A ferromagnet with one antiferromagnetic bond on a square pyramid

For spins ½, Dᵢⱼ = 1/4 − Sᵢ·Sⱼ projects a pair on its singlet. Up to which K is the polarized state, of energy 0, a ground state?
  (a) H = D₁₂ + D₁₅ + D₂₃ + 4D₂₅ + D₃₄ + D₃₅ + 4D₄₅ − K·D₁₄
  (b) H = D₁₂ + D₁₄ + 4D₁₅ + 4D₂₅ + D₃₄ + D₃₅ + D₄₅ − K·D₂₃
  (c) H = 3D₁₂ + 3D₁₅ + 3D₂₃ + 2D₂₅ + 3D₃₄ + 2D₃₅ + 3D₄₅ − K·D₁₄
  (d) H = 2D₁₂ + 2D₁₄ + 2D₂₃ + D₂₅ + 2D₃₄ + D₃₅ + D₄₅ − K·D₁₅

Bounds are rounded outwards (lower ones down, upper ones up).

(a) By the octopus inequality of Caputo, Liggett and Richthammer, a star of positive couplings obeys Σᵢ JᵢDₖᵢ ≥ Σ JᵢJⱼDᵢⱼ/ΣJ, summed over the pairs of its ends, just as a star of conductances equals a mesh. Remove sites 2, 3 and 5 in turn:
  D₁₂ + D₂₃ + 4D₂₅ ≥ (1/6)D₁₃ + (2/3)D₁₅ + (2/3)D₃₅, making (5/3)D₁₅ and (5/3)D₃₅
  (1/6)D₁₃ + D₃₄ + (5/3)D₃₅ ≥ (1/17)D₁₄ + (5/51)D₁₅ + (10/17)D₄₅, making (30/17)D₁₅ and (78/17)D₄₅
  (30/17)D₁₅ + (78/17)D₄₅ ≥ (65/51)D₁₄, making (4/3)D₁₄
So H ≥ (4/3 − K)D₁₄, whatever the number of flipped spins.

One flipped spin with amplitudes cᵢ has 2⟨ψ|Dᵢⱼ|ψ⟩ = (cᵢ − cⱼ)². Take the network's voltages, in reverse order: c₁ = 18, c₄ = 0,
  c₅ = (5c₁ + 13c₄)/18 = 5
  c₃ = (6c₄ + 10c₅ + c₁)/17 = 4
  c₂ = (c₁ + c₃ + 4c₅)/6 = 7
Then 2⟨ψ|H|ψ⟩ = 11² + 13² + 3² + 4·2² + 4² + 1² + 4·5² − 18²K = 432 − 324K. The threshold is exactly K = 4/3 ≈ 1.3333.

Subtracting the mean of c leaves this unchanged, and makes the squared norm 414 − 34²/5 = 914/5. At K = 2, then, the ground-state energy is at least 4/3 − 2 = −2/3 ≥ −0.6667 and at most (432 − 648)/(2·(914/5)) = −270/457 ≤ −0.5908. Numerically (uncertified) it is −0.604.

(b) Remove sites 1, 4 and 5 in turn:
  D₁₂ + D₁₄ + 4D₁₅ ≥ (1/6)D₂₄ + (2/3)D₂₅ + (2/3)D₄₅, making (14/3)D₂₅ and (5/3)D₄₅
  (1/6)D₂₄ + D₃₄ + (5/3)D₄₅ ≥ (1/17)D₂₃ + (5/51)D₂₅ + (10/17)D₃₅, making (81/17)D₂₅ and (27/17)D₃₅
  (81/17)D₂₅ + (27/17)D₃₅ ≥ (81/68)D₂₃, making (5/4)D₂₃
So H ≥ (5/4 − K)D₂₃.

The voltages are c₂ = 4, c₃ = 0,
  c₅ = (3c₂ + c₃)/4 = 3
  c₄ = (6c₃ + 10c₅ + c₂)/17 = 2
  c₁ = (c₂ + c₄ + 4c₅)/6 = 3
Then 2⟨ψ|H|ψ⟩ = 1² + 1² + 4·1² + 2² + 3² + 1² − 4²K = 20 − 16K. The threshold is exactly K = 5/4 = 1.25.

The squared norm becomes 38 − 12²/5 = 46/5. At K = 2, then, the ground-state energy is at least 5/4 − 2 = −3/4 = −0.75 and at most (20 − 32)/(2·(46/5)) = −15/23 ≤ −0.6521. Numerically it is −0.668.

(c) Remove sites 2, 3 and 5 in turn:
  3D₁₂ + 3D₂₃ + 2D₂₅ ≥ (9/8)D₁₃ + (3/4)D₁₅ + (3/4)D₃₅, making (15/4)D₁₅ and (11/4)D₃₅
  (9/8)D₁₃ + 3D₃₄ + (11/4)D₃₅ ≥ (27/55)D₁₄ + (9/20)D₁₅ + (6/5)D₄₅, making (21/5)D₁₅ and (21/5)D₄₅
  (21/5)D₁₅ + (21/5)D₄₅ ≥ (21/10)D₁₄, making (57/22)D₁₄
So H ≥ (57/22 − K)D₁₄.

The voltages are c₁ = 22, c₄ = 0,
  c₅ = (c₁ + c₄)/2 = 11
  c₃ = (24c₄ + 22c₅ + 9c₁)/55 = 8
  c₂ = (3c₁ + 3c₃ + 2c₅)/8 = 14
Then 2⟨ψ|H|ψ⟩ = 3·8² + 3·11² + 3·6² + 2·3² + 3·8² + 2·3² + 3·11² − 22²K = 1254 − 484K. The threshold is exactly K = 57/22 ≈ 2.5909.

The squared norm becomes 865 − 55²/5 = 260. At K = 3, then, the ground-state energy is at least 57/22 − 3 = −9/22 ≥ −0.4091 and at most (1254 − 1452)/(2·260) = −99/260 ≤ −0.3807. Numerically it is −0.382.

(d) Remove sites 2, 3 and 4 in turn:
  2D₁₂ + 2D₂₃ + D₂₅ ≥ (4/5)D₁₃ + (2/5)D₁₅ + (2/5)D₃₅, making (7/5)D₃₅
  (4/5)D₁₃ + 2D₃₄ + (7/5)D₃₅ ≥ (8/21)D₁₄ + (4/15)D₁₅ + (2/3)D₄₅, making (50/21)D₁₄, (2/3)D₁₅ and (5/3)D₄₅
  (50/21)D₁₄ + (5/3)D₄₅ ≥ (50/51)D₁₅, making (28/17)D₁₅
So H ≥ (28/17 − K)D₁₅.

The voltages are c₁ = 17, c₅ = 0,
  c₄ = (10c₁ + 7c₅)/17 = 10
  c₃ = (10c₄ + 7c₅ + 4c₁)/21 = 8
  c₂ = (2c₁ + 2c₃ + c₅)/5 = 10
Then 2⟨ψ|H|ψ⟩ = 2·7² + 2·7² + 2·2² + 10² + 2·2² + 8² + 10² − 17²K = 476 − 289K. The threshold is exactly K = 28/17 ≈ 1.6471.

The squared norm becomes 553 − 45²/5 = 148. At K = 2, then, the ground-state energy is at least 28/17 − 2 = −6/17 ≥ −0.3530 and at most (476 − 578)/(2·148) = −51/148 ≤ −0.3445. Numerically it is −0.345.